Ground state of 26 particles with the Coulomb repulsion 1/r in a hard-walled disc

26 identical classical particles are confined to the disc ρ ≤ 1 in 2 dimensions. Each of the 325 pairs adds v = 1/r, with r the straight-line distance. Enclose the lowest energy E₀ over all configurations.

Bounds, including the cost of any other n, are rounded outwards (lower ones down, upper ones up). Gaps come from the printed bounds.

The tangent in r² at r = 1.44 gives v ≥ 1.0416 − 0.16745r² (rounded outwards). All points lie in a ball of squared radius 1, so Σ_pairs r² ≤ 676, and E₀ ≥ 225. A regular 26-gon at ρ = 1 has the distances 0.241, 0.479, 0.709, 0.929, 1.136, 1.326, 1.497, 1.646, 1.771, 1.87, 1.942, 1.985, 2. Unrounded, they give v = 4.148, 2.089, 1.410, 1.076, 0.8802, 0.7540, 0.6680, 0.6075, 0.5647, 0.5348, 0.5150, 0.5037, 0.5000, so E₀ ≤ 364.1.

The best of 600 numerical descents (no symmetry), with its particles grouped by ρ, and with distances and energies from the unrounded positions:
particles | ρ | azimuths φ (°) | nearest r | Σv within
5 | 0.464 | 31 103 175 247 319 | 0.54 | 14.8232
21 | 1 | 0 17 34 52 69 86 103 120 137 154 171 189 206 223 240 257 274 291 309 326 343 | 0.297 | 222.4854
Pairs between rows add 111.4622. The total, verified and rounded up, gives E₀ ≤ 348.771.

Let K(x, x′) = Σ_m K_m(ρ, ρ′) cos m(φ − φ′). If each K_m is a positive semidefinite form in a few functions of ρ, then Σ_ij K, with i = j included, is a sum of squares. Subtracting it and sharing the one-body terms among the pairs gives E₀ ≥ 325 min [v − 2K(x, x′) + W(x) + W(x′)] with W = −K(x, x)/25. With functions adapted to the trial configuration above, a semidefinite program picks K at sampled positions, and the minimum is then bounded rigorously on small cells that cover all positions. Its dual, the relaxed optimum, is a pair distribution that no configuration need have. The table gives its (uncertified) particle count and mean ρ in zones cut midway between the rows above, omitting zones with under 0.01 and merging neighbours whose means nearly coincide. Gaps are relative to 26a|v′(a)| = 87.5, with a = 0.297 the median nearest distance.
functions for m = 0, 1, … | relaxed optimum | lower bound | gap | seconds
3 2 2 1 1 | 26 at 1 | 301.9 | 54% | 5.1
5 3 2 2 2 1 1 1 | 2.13 at 0.32, 23.87 at 1 | 330.4 | 21% | 5.8
6 4 4 4 3 3 2 2 1 1 1 1 1 | 4.04 at 0.43, 21.96 at 1 | 345.70 | 3.5% | 8.0
8 6 6 6 5 5 4 4 3 3 3 2 2 1 1 1 1 1 1 | 4.96 at 0.46, 21.04 at 1 | 348.669 | 0.12% | 17
10 9 8 8 7 7 7 6 6 5 5 5 4 4 3 3 3 2 2 2 1 1 1 1 1 1 | 5 at 0.46, 21 at 1 | 348.701 | 0.080% | 17

A harmonic costs nothing on a thin ring where its own sum vanishes. On the trial's largest row, the unrounded angles give Σ_ij cos m(φ − φ′) = 0, 0, 0, 0, 0.01, 2×10⁻⁸, 0, 0, 0, 1×10⁻⁵, 3×10⁻⁵, 0, 0, 0 for m = 1 to 14. Most of the best kernel's gap of 0.070 is lost in passing from sampled positions to whole cells.

The number n of particles with ρ < 0.71875 is 5 in the trial and 5 in the best kernel's relaxed optimum. Once n is fixed, pairs with two, one or no particles there can have separate minima. For n = 5 a new kernel gives 10 × 1.038806 + 105 × 1.082425 + 210 × 1.069878 ≥ 348.717. One more kernel is made for n = 0 to 4 together and one for n = 6 to 26 together (56 s in all), and each n takes the best bound from any kernel, the earlier ones included:
n | E, at least
0 to 2 | 350.830
3 | 350.089
4 | 349.140
5 | 348.717
6 | 349.344
7 | 350.332
8 to 26 | 351.281
Every ground state thus has n = 5, and any other n costs at least 0.36 more. In all, 348.717 ≤ E₀ ≤ 348.771, a gap of 0.062% against the tangent's 141%.